Onsager's bound for 20 ions in an anisotropic harmonic trap

20 classical point ions move in three dimensions, each of charge q = 1. A pair at distance r has the energy qq′/r, and the trap gives each particle (x² + 4y² + 9z²)/2. Enclose the lowest energy E₀.

Bounds are rounded outwards (lower ones down, upper ones up), and the balanced spring constants down. Gaps come from the printed bounds.

Onsager's idea is to smear each charge over a ball of radius a. By Newton's theorem that can only lower the repulsions, and it adds the self-energy 3q²/(5a). The result is a charged fluid, whose energy is convex in its density, so it can't lie below the fluid's equilibrium.

The fluid. A uniform ellipsoid with charge Q = 20 cancels the trap if its semi-axes have the product 3Q/14 = 30/7 and its depolarizing factors are 1/14, 2/7 and 9/14. The semi-axes X, Y, Z = 4.1153, 1.4985, 0.695 balance spring constants of 0.9999, 3.9999, 8.9994, just below the true ones, which keeps the bound valid. Its energy is 0.9Q² R_F(X², Y², Z²) = 360 × 0.504406 ≈ 181.586, with Carlson's elliptic integral.

Smearing also raises a particle's trap energy by (7/5)qa². The two costs are least at a³ = (3/14)q, when the ball has the fluid's density, and then total 0.9q²/a. So a = 0.5984, and with the unrounded a each particle costs 1.50399. Subtracting 30.080 gives E₀ ≥ 151.506.

The best of 300 numerical descents gives 151.506 ≤ E₀ ≤ 152.271. Smearing adds 1.432 to each of its second moments Σqx², which the table compares with the fluid's.
axis | fluid's edge | farthest particle | fluid's moment | crystal's | smeared crystal's
x | 4.12 | 3.36 | 67.74 | 66.03 | 67.46
y | 1.50 | 0.92 | 8.982 | 7.647 | 9.079
z | 0.70 | 0.37 | 1.932 | 0.5442 | 1.976

Overlapping balls account for 12.2% of the gap (uncertified, from unrounded values): 41 pairs within 1.20, the closest at 0.93. The rest is the smeared crystal's energy above the fluid's. Relative to the correlation energy, 29.32, by which the crystal undercuts the 181.586 of the fluid, the gap is 2.6%. Other shapes, each at its best size, do no better:
smearing | lower bound | gap
hollow spheres | 150.00 | 7.7%
Gaussian clouds | 150.48 | 6.1%

By the virial theorem the trap holds a third of E₀, so in any ground state its energy is between 50.502 and 50.757.